Low levels of the Cornell potential for strangeonium, bounded by tangent power laws

In the continuum in three dimensions, H = −2∇² + V(r), in GeV and GeV⁻¹, for two quarks of mass 0.5, with V(r) = −0.25/r + 0.15r. A level (n,ℓ) has n radial nodes and angular momentum ℓ. Bound (0,0), (0,1), (1,0), (0,2), (0,3), (2,0), (1,2), (2,1) and (3,0), with errors relative to each level's kinetic energy.

Bounds are rounded outwards (lower ones down, upper ones up). Errors and gaps come from the printed numbers.

Here V′ = 0.25/r² + 0.15 is positive, and V″ = −0.5/r³. If V is a convex function of h(r), each tangent c + a h lies below V and bounds every level from below, by min–max. Concavity gives upper bounds. Any contact radius t is valid. The tables round the best t, and give the tangent's a and c, the level in the potential a h, and the bound that results. Errors are measured from the middle of the node count's intervals, in the last table.

For h = −1/r, rV″ + 2V′ = 0.3 is positive, so V is convex in h. Then a = 0.25 + 0.15t² and c = 0.3t. The Coulomb levels give E ≥ c − 0.125a²/N², with N = n + ℓ + 1. This is best where t³V′ = 0.25t + 0.15t³ equals 4N².
level | N | t | a | c | level of a h | lower | error
(0,0) | 1 | 2.8 | 1.426 | 0.8400 | −0.2542 | 0.585 | 50%
(0,1) | 2 | 4.6 | 3.424 | 1.3800 | −0.3664 | 1.013 | 31%
(1,0) | 2 | 4.6 | 3.424 | 1.3800 | −0.3664 | 1.013 | 75%
(0,2) | 3 | 6.1 | 5.8315 | 1.8300 | −0.4723 | 1.357 | 22%
(0,3) | 4 | 7.5 | 8.6875 | 2.2500 | −0.5896 | 1.660 | 17%
(2,0) | 3 | 6.1 | 5.8315 | 1.8300 | −0.4723 | 1.357 | 83%
(1,2) | 4 | 7.5 | 8.6875 | 2.2500 | −0.5896 | 1.660 | 45%
(2,1) | 4 | 7.5 | 8.6875 | 2.2500 | −0.5896 | 1.660 | 68%
(3,0) | 4 | 7.5 | 8.6875 | 2.2500 | −0.5896 | 1.660 | 87%

For h = r², rV″ − V′ = −0.75/r² − 0.15 is negative, so V is concave in h. Then a = 0.025(5 + 3t²)/t³ and c = 0.075(t − 5/t). The oscillator gives E ≤ c + M√(2a), with M = 4n + 2ℓ + 3. This is best where t³V′ = 0.25t + 0.15t³ equals M².
level | M | t | a | c | level of a h | upper | error
(0,0) | 3 | 3.8 | 0.022015 | 0.1863 | 0.6295 | 0.816 | 24%
(0,1) | 5 | 5.4 | 0.014683 | 0.3356 | 0.8568 | 1.193 | 13%
(1,0) | 7 | 6.8 | 0.011427 | 0.4549 | 1.0582 | 1.514 | 24%
(0,2) | 7 | 6.8 | 0.011427 | 0.4549 | 1.0582 | 1.514 | 8.5%
(0,3) | 9 | 8.1 | 0.0094945 | 0.5612 | 1.2402 | 1.802 | 6.4%
(2,0) | 11 | 9.2 | 0.0083127 | 0.6492 | 1.4183 | 2.068 | 23%
(1,2) | 11 | 9.2 | 0.0083127 | 0.6492 | 1.4183 | 2.068 | 15%
(2,1) | 13 | 10.4 | 0.0073227 | 0.7439 | 1.5732 | 2.318 | 20%
(3,0) | 15 | 11.4 | 0.0066633 | 0.8221 | 1.7316 | 2.554 | 22%

For h = r, V″ = −0.5/r³ is negative, so V is concave in h. Then a = 0.25/t² + 0.15 and c = −0.5/t. By scaling, E ≤ c + 2ε(0.5a)^(2/3), where ε is a node-count bound for −∇² + r.
level | ε | t | a | c | level of a h | upper | error
(0,0) | 2.3382 | 3.5 | 0.1704 | −0.1429 | 0.9055 | 0.763 | 7.2%
(0,1) | 3.3613 | 5.2 | 0.159246 | −0.09615 | 1.24422 | 1.1481 | 1.7%
(1,0) | 4.088 | 6.4 | 0.15610 | −0.0781 | 1.4932 | 1.416 | 4.8%
(0,2) | 4.2482 | 6.6 | 0.155739 | −0.07576 | 1.54934 | 1.4736 | 0.72%
(0,3) | 5.051 | 7.9 | 0.154006 | −0.06329 | 1.82843 | 1.7652 | 0.39%
(2,0) | 5.5206 | 8.7 | 0.15330 | −0.0575 | 1.9923 | 1.935 | 3.2%
(1,2) | 5.6298 | 8.8 | 0.153228 | −0.05682 | 2.03109 | 1.9743 | 1.0%
(2,1) | 6.2077 | 9.8 | 0.15260 | −0.0510 | 2.2335 | 2.183 | 1.7%
(3,0) | 6.7868 | 10.7 | 0.152184 | −0.0467 | 2.4374 | 2.391 | 2.5%

A validated node count gives the true levels. They are shown with the gap between the best bounds above, the uncertified kinetic energy and mean radius, and the local power 1 + rV″/V′ there:
level | E between | envelope gap | ⟨T⟩ | ⟨r⟩ | power
(0,0) | 0.7406 and 0.7407 | 57% | 0.310 | 3.50 | 0.76
(0,1) | 1.14085 and 1.14086 | 32% | 0.417 | 5.19 | 0.88
(1,0) | 1.3917 and 1.3918 | 80% | 0.506 | 6.33 | 0.92
(0,2) | 1.46986 and 1.46987 | 23% | 0.518 | 6.62 | 0.93
(0,3) | 1.76279 and 1.76280 | 17% | 0.610 | 7.91 | 0.95
(2,0) | 1.9133 and 1.9134 | 86% | 0.672 | 8.62 | 0.96
(1,2) | 1.96737 and 1.96738 | 46% | 0.679 | 8.82 | 0.96
(2,1) | 2.1705 and 2.1706 | 70% | 0.749 | 9.73 | 0.97
(3,0) | 2.3707 and 2.3708 | 89% | 0.819 | 10.6 | 0.97

Of the eight steps between these levels in order of energy, the envelopes prove (0,0) < (0,1) and (0,2) < (0,3). Convexity in −1/r itself (Baumgartner–Grosse–Martin) puts (1,0) above (0,1), (1,2) above (0,3), (2,1) above (1,2) and (3,0) above (2,1), in fact by 0.25, 0.20, 0.20 and 0.20. Concavity in r² puts (1,0) below (0,2) and (2,0) below (1,2), in fact by 0.078 and 0.054.